Temple's bound for H₅⁴⁺ as a piece of the body-centred cubic lattice

Nuclei 1–5, each of charge 1, are fixed at (0,0,1), (0,2,1), (1,1,0), (2,0,1) and (2,2,1), in units of 2.5/√3. An electron in ℝ³, at distances r₁, …, r₅ from them, has H = −½Δ − 1/r₁ − … − 1/r₅ in atomic units. We enclose its ground energy E from a trial function's mean ⟨H⟩ and variance σ².

Bounds are rounded outwards (lower ones down, upper ones up), and gaps come from the printed numbers. Each basis's ⟨H⟩ and Eckart's numerator are rounded up, and ρ and Eckart's denominator down.

The point group C₄v makes the sites within {1,2,4,5} equivalent. The distances, which the sums use unrounded, are
site | to 1 | to 2 | to 3 | to 4 | to 5 | others' charge/distance, summed | ⟨H⟩ in its 1s orbital
1 | 0 | 2.89 | 2.5 | 2.89 | 4.08 | 1.34 | −1.82
3 | 2.5 | 2.5 | 0 | 2.5 | 2.5 | 1.60 | −2.06

The ground state has no node, so the group leaves it unchanged, and all trial functions below are invariant too. If ρ is at most the next level of that symmetry, then ⟨(H−E)(H−ρ)⟩ ≥ 0, so E ≥ ⟨H⟩ − σ²/(ρ − ⟨H⟩) once ⟨H⟩ < ρ. Birman–Schwinger with N Sturmian shells on each of the 5 sites and a bounded tail certifies these floors under the first three such levels:
N | lowest | second | third | time
2 | −2.83 | −2.69 | −1.93 | 10 ms
4 | −2.29 | −1.78 | −1.33 | 10 ms
6 | −2.26 | −1.70 | −1.28 | 20 ms
8 | −2.25 | −1.68 | −1.27 | 40 ms
12 | −2.25 | −1.67 | −1.27 | 0.2 s
18 | −2.243 | −1.666 | −1.261 | 3.6 s
So take ρ = −1.67.

As a first trial function u, add up
4e^(−0.5rᵢ²) + 2e^(−3rᵢ²) for i = 1,2,4,5;
10e^(−0.5r₃²) + 5e^(−3r₃²).
With T = −½Δ and V = T − H, normalized u has ⟨T⟩ = 0.555, ⟨V⟩ = 2.731, ‖Tu‖² = 0.980, 2⟨Tu,Vu⟩ = 4.324 and ⟨V²⟩ = 8.463. So ⟨H⟩ is in [−2.176, −2.175] and σ² = ‖Hu‖² − ⟨H⟩² ≈ 0.980 − 4.324 + 8.463 − 4.733, from unrounded integrals, is at most 0.386, which gives E ≥ −2.176 − 0.386/0.505 ≥ −2.95.

Now give each site Gaussians with exponents 0.025×2.5ʲ, j = 0–31 for s, 1–10 for p, 1–6 for d and 2–4 for f, and keep their combinations of that symmetry; the interval integrals take 3.3 s. Temple uses the Ritz vector, and Lehmann's bound is Temple's maximized over the basis, which grows in j or in angular momentum, whichever gives the smaller σ². The split is the percentage of σ² within 0.12 of a site, from 0.12 to 1.2, and beyond 1.2 (uncertified).
basis | size | ⟨H⟩ | σ² ≤ | split | Temple | Lehmann | its gap/(−E)
s, j≤3 | 8 | −2.148 | 0.409 | 33/51/16 | −3.01 | −2.91 | 34%
s, j≤6 | 14 | −2.191 | 0.287 | 66/20/14 | −2.75 | −2.65 | 20%
s, j≤10 | 22 | −2.193 | 0.122 | 37/29/34 | −2.43 | −2.39 | 8.8%
sp, j≤10 | 52 | −2.2401 | 0.0427 | 90/3/7 | −2.315 | −2.310 | 3.1%
sp, j≤15 | 62 | −2.2401 | 0.00827 | 49/14/37 | −2.255 | −2.254 | 0.62%
spd, j≤15 | 86 | −2.24180 | 0.00414 | 97/2/1 | −2.2491 | −2.2486 | 0.30%
spd, j≤20 | 96 | −2.241804 | 0.000551 | 75/14/11 | −2.24277 | −2.24268 | 0.039%
spd, j≤25 | 106 | −2.241804 | 0.000195 | 29/40/31 | −2.24215 | −2.24206 | 0.011%
spdf, j≤25 | 121 | −2.241817 | 8.01×10⁻⁵ | 57/27/16 | −2.24196 | −2.24193 | 0.0050%
spdf, j≤31 | 133 | −2.2418172 | 4.15×10⁻⁵ | 17/52/31 | −2.241890 | −2.241862 | 0.0020%
In the last row Temple's bound is 4.15×10⁻⁵/0.572 ≈ 7.3×10⁻⁵ under ⟨H⟩, and beats the Sturmian floor −2.243.

Raising the top exponent from 23283 to 2.3×10⁶ divides σ² by 7.5 and lifts Temple's bound by 0.0063, while the unrounded ⟨H⟩ moves by 7×10⁻⁹. A missing cusp costs variance in proportion to (charge × ψ)² at the site. The best ψ has |ψ| = 0.19 at {1,2,4,5} and |ψ| = 0.44 at {3}, which, counting every site, predicts shares of 43% and 57%; within 0.12 of the sites, the row spd, j≤15 has 43% and 57%.

Leaving out some of the 133 functions moves the two unrounded bounds as follows:
left out | ⟨H⟩ rises by | Lehmann falls by
j>10 | 6.0×10⁻⁶ | 0.060
exponents up to 0.0625 | 3.6×10⁻⁷ | 3.7×10⁻⁶
p | 0.0037 | 0.019
d | 0.0011 | 0.0023
f | 1.3×10⁻⁵ | 0.00013
those on {1,2,4,5} | 0.034 | 0.025
those on {3} | 0.027 | 0.015

The second level's floor from N = 2, −2.69, is under E itself and can't serve as ρ. With ρ = −1.78 from N = 4, Temple's last gap would be 9.0×10⁻⁵ in place of 7.3×10⁻⁵. Ignoring symmetry, ρ couldn't exceed the first excited level, about −1.799 (uncertified), which would widen the gap at least 1.2-fold. Lehmann's method with two levels under ρ = −1.27 gives E ≥ −2.241843. Its floor for the second level of this symmetry, with the second Ritz value, puts that level in [−1.66463, −1.66451], which is [0.57718, 0.57734] above E. By Eckart's inequality, at most (⟨H⟩ − E)/(ρ − E) ≤ 2.6×10⁻⁵/0.571 ≤ 4.6×10⁻⁵ of the last Ritz vector's squared norm lies outside the true state. Altogether −2.241843 ≤ E ≤ −2.2418172.